Error bounds on the dipole moment μ_y of 2-aminopurine

2-Aminopurine, C₅H₅N₅, has the SMILES Nc1ncc2nc[nH]c2n1, whose order numbers its heavy atoms. It is held planar, with these (y, z) in Å: N1 (−0.47, 2.94), C2 (−0.07, 1.64), N3 (1.28, 1.44), C4 (1.72, 0.18), C5 (0.82, −0.89), N6 (0.97, −2.27), C7 (−0.26, −2.72), N8 (−1.22, −1.73), C9 (−0.54, −0.53), N10 (−1.04, 0.70), H on N1 (−1.45, 3.16), H on N1 (0.23, 3.67). The other hydrogens lie on the outer bisectors, with C–H = 1.09 Å and N–H = 1.01 Å. Ĥ is the Coulomb Hamiltonian of 8 of its 12 valence π electrons (62 electrons in all are frozen) in 8 orbitals: π₃² π₄² π₅² π₆² of Hartree–Fock (RHF) in 6-31G, and the 4 virtual π combinations closest to the STO-3G space. Its rounded integrals define a finite-basis problem, not the continuum one. Energies are in mEh, with totals counted from E(RHF) = −464.288 Eh. The Fock levels are π₃ −472 (22% on C4), π₄ −438 (43% on N1), π₅ −387 (27% on N8), π₆ −304 (21% on C5), π₇ 164 (38% on C4), π₈ 217 (28% on C9), π₉ 280 (31% on C7) and π₁₀ 422 (23% on C5). Percentages are uncertified weights of orbitals on atoms and, below, of vectors in excitations i → a of the RHF determinant (only the largest are listed).

ψ is the lowest of 1764 ¹A′ states (in Cs), and A is the dipole moment μ_y, Σqy over all charges q, about the centre of nuclear charge (in D). Operators are projected on these states. Enclose ⟨A⟩ in ψ from the means E, a and standard deviations σ, Δ of Ĥ, A in trial states φ: configuration interaction truncated by excitation rank. A sharp floor under the second level may be used. Bounds are rounded outwards. Widths are taken from the printed bounds; other table entries, intermediate steps and diagnostics use unrounded values.

As an exception, ratios quoted in the text come from the printed numbers. Bounds on sin θ and the margin after ± are rounded up, and the worst-case cos θ down.

The one-electron matrix of A has the rounded eigenvalues −7.55, −4.37, −3.55, −2.05, 1.76, 2.26, 4.31, 4.63, and the frozen electrons add −1.87. Filling the unrounded ones from either end with 4 pairs gives A₋ = −37 ≤ A ≤ A₊ = 24.1. Shell by shell, RHF gives −1.868 (frozen electrons) − 2×1.902 (π₃) + 2×1.821 (π₄) − 2×0.249 (π₅) − 2×0.295 (π₆) ≈ −3.12. The determinant's Δ² = 2×2.54² (π₆ → π₇) + 2×2.43² (π₅ → π₈) + 2×2.31² (π₃ → π₉) + 2×1.77² (π₆ → π₈) + 2×1.76² (π₅ → π₇) + 2×1.45² (π₃ → π₇) + … ≈ 7.72², and its σ² = 231² is 7.6% π₅ π₆ → π₇ π₈ and 4.2% π₆² → π₇². The second ¹A′ level (53% π₆ → π₇), rounded down, is β = 179. A verified Cholesky factorization of Ĥ − β plus a rank-one term proves that only ψ lies below it (this step needs the whole matrix, and is not timed below).

Write ψ = φ cos θ + χ sin θ, with χ ⊥ φ. Any admixture of levels above β adds to the spread of φ's energy, so (Temple, Eckart) tan θ ≤ σ/(β − E), which for CISD is 74.05/(179 + 58.3): at worst, sin θ = 0.2979 and cos θ = 0.9545. If B ⪰ 0 has mean b in φ, Cauchy–Schwarz gives ⟨B⟩ ≥ ⟨ψ|B|φ⟩²/b ≥ (b cos θ − Δ sin θ)²/b for a positive bracket (Weinhold). Here a = −3.23 and Δ = 6.570. For B = A + 37 the bracket is 33.77×0.9545 − 6.570×0.2979 = 30.28, so ⟨A⟩ ≥ −37 + 30.28²/33.77 ≈ −9.9. For B = 24.1 − A the bracket is 27.33×0.9545 − 6.570×0.2979 = 24.13, so ⟨A⟩ ≤ 24.1 − 24.13²/27.33 ≈ 2.8. Without Δ, the bound a ± (A₊ − A₋) sin θ = −3.23 ± 18.2 is 2.9 times as wide.

The same steps for each trial state, with the milliseconds taken to find it, give:
φ | dimension | ms | E | σ | a | Δ | sin θ ≤ | lower | upper
RHF | 1 | <0.1 | 0.0 | 231 | −3.12 | 7.72 | 0.791 | −30.7 | 20.0
CISD | 153 | 1 | −58.3 | 74.0 | −3.23 | 6.57 | 0.298 | −9.9 | 2.8
CISDT | 569 | 13 | −59.5 | 64.1 | −3.22 | 6.51 | 0.260 | −8.7 | 1.8
CISDTQ | 1195 | 150 | −62.0 | 12.8 | −3.23 | 6.41 | 0.0532 | −4.1 | −2.4
CISDTQ5 | 1611 | 340 | −62.0 | 8.98 | −3.23 | 6.40 | 0.0373 | −3.8 | −2.7
CISDTQ56 | 1747 | 430 | −62.0 | 0.745 | −3.228 | 6.40 | 0.00309 | −3.268 | −3.188

The RHF value, −3.1165, is first excluded by CISDTQ56, and that proves that correlation in this space lowers ⟨A⟩ by 0.071 to 0.152 D. ⟨A⟩ is negative, as CISDTQ is the first to prove. The width at CISDTQ56 is 72% of 0.111, the distance from RHF's −3.117 to the uncertified true −3.228.

Diagonalization (uncertified) gives E₀ = −62.05 and ⟨A⟩ = −3.2279, and locates the slack. For some of the trial states, the table compares the bound on sin θ that an exact E₀ would allow with the true value, and then shows what the error χ is made of and how much it changes ⟨A⟩:
φ | E − E₀ | Eckart's √((E − E₀)/(β − E₀)) | true sin θ | χ | unsigned cosine of χ and (A − a)φ | linear term, sin 2θ ⟨χ, Aφ⟩ | ⟨A⟩ − a
CISD | 3.7 | 0.13 | 0.055 | 55% quadruples | 0.012 | 0.0089 | 0.0032
CISDT | 2.6 | 0.11 | 0.043 | 89% quadruples | 0.0088 | −0.0050 | −0.0081
CISDTQ | 0.072 | 0.018 | 0.0058 | 55% 5-fold excitations | 0.0086 | 0.00063 | 0.00051
CISDTQ5 | 0.033 | 0.012 | 0.0037 | 97% 6-fold excitations | 0.0055 | −0.00026 | −0.00030
CISDTQ56 | 0.00016 | 0.00083 | 0.00022 | 57% 8-fold excitations | 0.00068 | 1.9×10⁻⁶ | 1.6×10⁻⁶

At CISDT, the bound on sin θ is 6.0 times the truth: it allows for an error only 241 above E₀, while the root-mean-square excitation is 1480. For CISDT, (A − a)φ is 90% singles and χ mainly quadruples, and taking the two as parallel overstates the linear term 110-fold.

With CISDTQ56's sin θ ≤ 0.00309, other observables are bounded too:
observable | range | RHF | a | Δ | lower | upper
occupation of π₇, the number of electrons in that orbital | [0, 2] | 0 | 0.0595 | 0.294 | 0.0577 | 0.0614
number of promoted electrons, the total occupation of the orbitals that RHF leaves empty | [0, 8] | 0 | 0.1559 | 0.550 | 0.1525 | 0.1594